Closed-form bounds for tetravinylethylene in the Hubbard model

The molecule is C₁₀H₁₂, with the SMILES C=CC(C=C)=C(C=C)C=C. Its 10 carbons, numbered in that order, have one π orbital each, and the nine bonds are 1–2–3–4–5, 6–7–8, 9–10, 3–6 and 6–9. The Hamiltonian is H = −t Σ hᵢⱼ + U Σ nᵢ↑nᵢ↓, where hᵢⱼ = Σσ (c†ᵢσ cⱼσ + h.c.) hops along a bond. Here t = 1 and U = 1, so energies are in units of t.

We bracket E₀, the lowest energy of this finite lattice model with 10 π electrons, from the bond graph and its spectrum. Working figures are rounded, while bounds come from interval arithmetic.

Bounds are rounded outwards (lower ones down, upper ones up), and working figures to the nearest. Gaps and percentages come from the printed bounds, and a percentage after “at least” is rounded down.

The graph is bipartite, with the five atoms 1, 3, 5, 7 and 9 on one sublattice and five on the other, so by Lieb's theorem the ground state has spin 0. Its adjacency matrix A has no zero eigenvalues, and the eigenvalues are ±x, where y = x² solves y⁵ − 9y⁴ + 26y³ − 30y² + 13y − 1 = 0. So x = 2.1701, 1.4812, 1 (twice) and 0.3111. Dropping the repulsion gives E₀ ≥ −2Σx ≥ −11.925.

At half filling the repulsion equals 0.5Σ(nᵢ − 1)². Shared equally among each atom's bonds, it leaves 9 dimers, whose lowest states are singlets at w/2 − √(w²/4 + 4), with w the mean of 1/degree over the two ends.

degrees | bonds | w | energy ≥
1 and 2 | 4 | 3/4 | −1.6599
2 and 3 | 4 | 5/12 | −1.8025
3 and 3 | 1 | 1/3 | −1.8403

These add up to −15.6899, worse than dropping the repulsion. Give each atom all of its repulsion and half of each hop. Its d neighbours act as one orbital with hopping √d/2, so that star's lowest energy is 0.25 − √(0.0625 + d). With four of degree 1, four of degree 2 and two of degree 3, E₀ ≥ −4×0.7808 − 4×1.1862 − 2×1.5000 = −10.8680.

Langer and Mattis's bound splits H − 2.5 by spin, into two copies of Tσ + 0.25Σsᵢ(nᵢσ − ½), where Tσ is one spin's hopping and sᵢ = 2nᵢ,−σ − 1 = ±1 is conserved. With s the diagonal matrix of those signs, each is at least −½tr√(A² + 0.0625 − 0.25(As + sA)). Changing sign on one sublattice reverses only the last term, so by concavity it can be dropped:
E₀ ≥ 2.5 − tr√(A² + 0.0625) ≈ 2.5 − 2(2.1845 + 1.5021 + 2×1.0308 + 0.3991) = −9.7946, and the certified bound is E₀ ≥ −9.795.

From above, the free determinant has double occupancy 1/4 on each atom, so E₀ ≤ 2.5 − 2Σx ≤ −9.424.

The free determinant Φ can also be mixed with Σ(nᵢ↑ − ½)(nᵢ↓ − ½)Φ. Φ's bond orders pᵢⱼ = (sign A)ᵢⱼ are 0.879 (1–2), 0.453 (2–3) and 0.635 (3–6) up to symmetry. Before rounding, they have Σp⁴ = 2.770 over all pairs and Σp³ = 3.345 over bonds. By Wick's theorem the new state has norm² v = (10 + 2×2.770)/16 = 0.971, and lies (11.925 + 2×3.345)/(4v) = 4.793 above Φ. This two-state mixture has about −9.425 + 2.3965 − √(2.3965² + v), and gives E₀ ≤ −9.619.

With the two-state mixture, −9.795 ≤ E₀ ≤ −9.619, a gap of 1.8% of that state's binding energy from separate atoms. A Lanczos vector over 63,504 determinants reaches −9.654, so at least 19% of that gap is on the upper side. Redoing the closed-form constructions at other U gives:

U | E₀ ≥ | ≤ free determinant | ≤ two-state mixture | gap to the best of these
0.25 | −11.325 | −11.299 | −11.312 | 0.11%
0.5 | −10.772 | −10.674 | −10.724 | 0.45%
2 | −8.231 | −6.924 | −7.631 | 7.9%
3 | −7.037 | −4.424 | −5.834 | 21%
4 | −6.105 | −1.924 | −4.142 | 47%